Supersymmetric fermions on a graph of seven sites and ten bonds

Spinless fermions may not occupy both ends of a bond, and the bonds are 1–2, 1–3, 1–4, 2–5, 3–5, 3–6, 4–5, 4–6, 5–7, 6–7. Pᵢ projects on the states with all neighbours of i empty, and H = Σᵢ λᵢ²Pᵢ + Σ λᵢλⱼ(Pᵢc†ᵢcⱼPⱼ + h.c.), the second sum over bonds. Find the lowest eigenvalue E₀, and the particle numbers N at which it occurs, for
  (a) λ = (2, 1, 2, 2, 1, 2, 1)
  (b) λ = (3, 1, 1, 1, 1, 3, 1)
  (c) λ = (2, 2, 3, 3, 2, 2, 2)

(a) Q = Σ λᵢcᵢPᵢ has Q² = 0 and QQ† + Q†Q = H. So H ≥ 0, and Q pairs every state of positive energy with one of the other parity. Counting configurations by N gives Witten's index 1 − 7 + 11 − 5 + 1 = 1, so E₀ = 0. With kets listing the occupied sites, created in ascending order, Q|i⟩ = λᵢ|∅⟩ and
  Q|15⟩ = −|1⟩ + 2|5⟩; Q|16⟩ = −2|1⟩ + 2|6⟩; Q|17⟩ = −|1⟩ + 2|7⟩; Q|23⟩ = −2|2⟩ + |3⟩; Q|24⟩ = −2|2⟩ + |4⟩; Q|26⟩ = −2|2⟩ + |6⟩; Q|27⟩ = −|2⟩ + |7⟩; Q|34⟩ = −2|3⟩ + 2|4⟩; Q|37⟩ = −|3⟩ + 2|7⟩; Q|47⟩ = −|4⟩ + 2|7⟩; Q|56⟩ = −2|5⟩ + |6⟩
  Q|156⟩ = 2|15⟩ − |16⟩ + 2|56⟩; Q|234⟩ = 2|23⟩ − 2|24⟩ + |34⟩; Q|237⟩ = |23⟩ − 2|27⟩ + |37⟩; Q|247⟩ = |24⟩ − 2|27⟩ + |47⟩; Q|347⟩ = |34⟩ − 2|37⟩ + 2|47⟩
  Q|2347⟩ = −|234⟩ + 2|237⟩ − 2|247⟩ + |347⟩
On N = 1 to 4, Q has the ranks 1, 6, 4, 1, whatever the λ, as rescaling each ket by the product of its λᵢ shows. A sector has as many zero-energy states as configurations, minus the ranks of Q into it and out of it. At N = 2 the number of zero-energy states is 11 − 6 − 4 = 1, namely 5|15⟩ + 20|16⟩ − 45|17⟩ + 18|23⟩ + 18|24⟩ − 45|26⟩ + 18|27⟩ + 18|37⟩ + 18|47⟩ + 5|56⟩. On that state Q gives the coefficients −5 − 40 + 45 on |1⟩, −36 − 36 + 90 − 18 on |2⟩, 18 − 18 on |3⟩, 18 − 18 on |4⟩, 10 − 10 on |5⟩, 40 − 45 + 5 on |6⟩, −90 + 18 + 36 + 36 on |7⟩, and Q† gives 10 − 20 + 10 on |156⟩, 36 − 36 on |234⟩, 18 − 36 + 18 on |237⟩, 18 − 36 + 18 on |247⟩, −36 + 36 on |347⟩. All these sums vanish. So E₀ = 0, and it occurs only at N = 2.

(b) Now
  Q|15⟩ = −|1⟩ + 3|5⟩; Q|16⟩ = −3|1⟩ + 3|6⟩; Q|17⟩ = −|1⟩ + 3|7⟩; Q|23⟩ = −|2⟩ + |3⟩; Q|24⟩ = −|2⟩ + |4⟩; Q|26⟩ = −3|2⟩ + |6⟩; Q|27⟩ = −|2⟩ + |7⟩; Q|34⟩ = −|3⟩ + |4⟩; Q|37⟩ = −|3⟩ + |7⟩; Q|47⟩ = −|4⟩ + |7⟩; Q|56⟩ = −3|5⟩ + |6⟩
  Q|156⟩ = 3|15⟩ − |16⟩ + 3|56⟩; Q|234⟩ = |23⟩ − |24⟩ + |34⟩; Q|237⟩ = |23⟩ − |27⟩ + |37⟩; Q|247⟩ = |24⟩ − |27⟩ + |47⟩; Q|347⟩ = |34⟩ − |37⟩ + |47⟩
  Q|2347⟩ = −|234⟩ + |237⟩ − |247⟩ + |347⟩
On N = 1 to 4, Q has the ranks 1, 6, 4, 1. At N = 2 the number of zero-energy states is 11 − 6 − 4 = 1, namely 4|15⟩ + 24|16⟩ − 76|17⟩ + 57|23⟩ + 57|24⟩ − 76|26⟩ + 114|27⟩ + 57|37⟩ + 57|47⟩ + 4|56⟩. On that state Q gives the coefficients −4 − 72 + 76 on |1⟩, −57 − 57 + 228 − 114 on |2⟩, 57 − 57 on |3⟩, 57 − 57 on |4⟩, 12 − 12 on |5⟩, 72 − 76 + 4 on |6⟩, −228 + 114 + 57 + 57 on |7⟩, and Q† gives 12 − 24 + 12 on |156⟩, 57 − 57 on |234⟩, 57 − 114 + 57 on |237⟩, 57 − 114 + 57 on |247⟩, −57 + 57 on |347⟩. All these sums vanish. So E₀ = 0, and it occurs only at N = 2.

(c) Now
  Q|15⟩ = −2|1⟩ + 2|5⟩; Q|16⟩ = −2|1⟩ + 2|6⟩; Q|17⟩ = −2|1⟩ + 2|7⟩; Q|23⟩ = −3|2⟩ + 2|3⟩; Q|24⟩ = −3|2⟩ + 2|4⟩; Q|26⟩ = −2|2⟩ + 2|6⟩; Q|27⟩ = −2|2⟩ + 2|7⟩; Q|34⟩ = −3|3⟩ + 3|4⟩; Q|37⟩ = −2|3⟩ + 3|7⟩; Q|47⟩ = −2|4⟩ + 3|7⟩; Q|56⟩ = −2|5⟩ + 2|6⟩
  Q|156⟩ = 2|15⟩ − 2|16⟩ + 2|56⟩; Q|234⟩ = 3|23⟩ − 3|24⟩ + 2|34⟩; Q|237⟩ = 2|23⟩ − 3|27⟩ + 2|37⟩; Q|247⟩ = 2|24⟩ − 3|27⟩ + 2|47⟩; Q|347⟩ = 2|34⟩ − 3|37⟩ + 3|47⟩
  Q|2347⟩ = −2|234⟩ + 3|237⟩ − 3|247⟩ + 2|347⟩
On N = 1 to 4, Q has the ranks 1, 6, 4, 1. At N = 2 the number of zero-energy states is 11 − 6 − 4 = 1, namely 13|15⟩ + 26|16⟩ − 39|17⟩ + 9|23⟩ + 9|24⟩ − 39|26⟩ + 12|27⟩ + 9|37⟩ + 9|47⟩ + 13|56⟩. On that state Q gives the coefficients −26 − 52 + 78 on |1⟩, −27 − 27 + 78 − 24 on |2⟩, 18 − 18 on |3⟩, 18 − 18 on |4⟩, 26 − 26 on |5⟩, 52 − 78 + 26 on |6⟩, −78 + 24 + 27 + 27 on |7⟩, and Q† gives 26 − 52 + 26 on |156⟩, 27 − 27 on |234⟩, 18 − 36 + 18 on |237⟩, 18 − 36 + 18 on |247⟩, −27 + 27 on |347⟩. All these sums vanish. So E₀ = 0, and it occurs only at N = 2.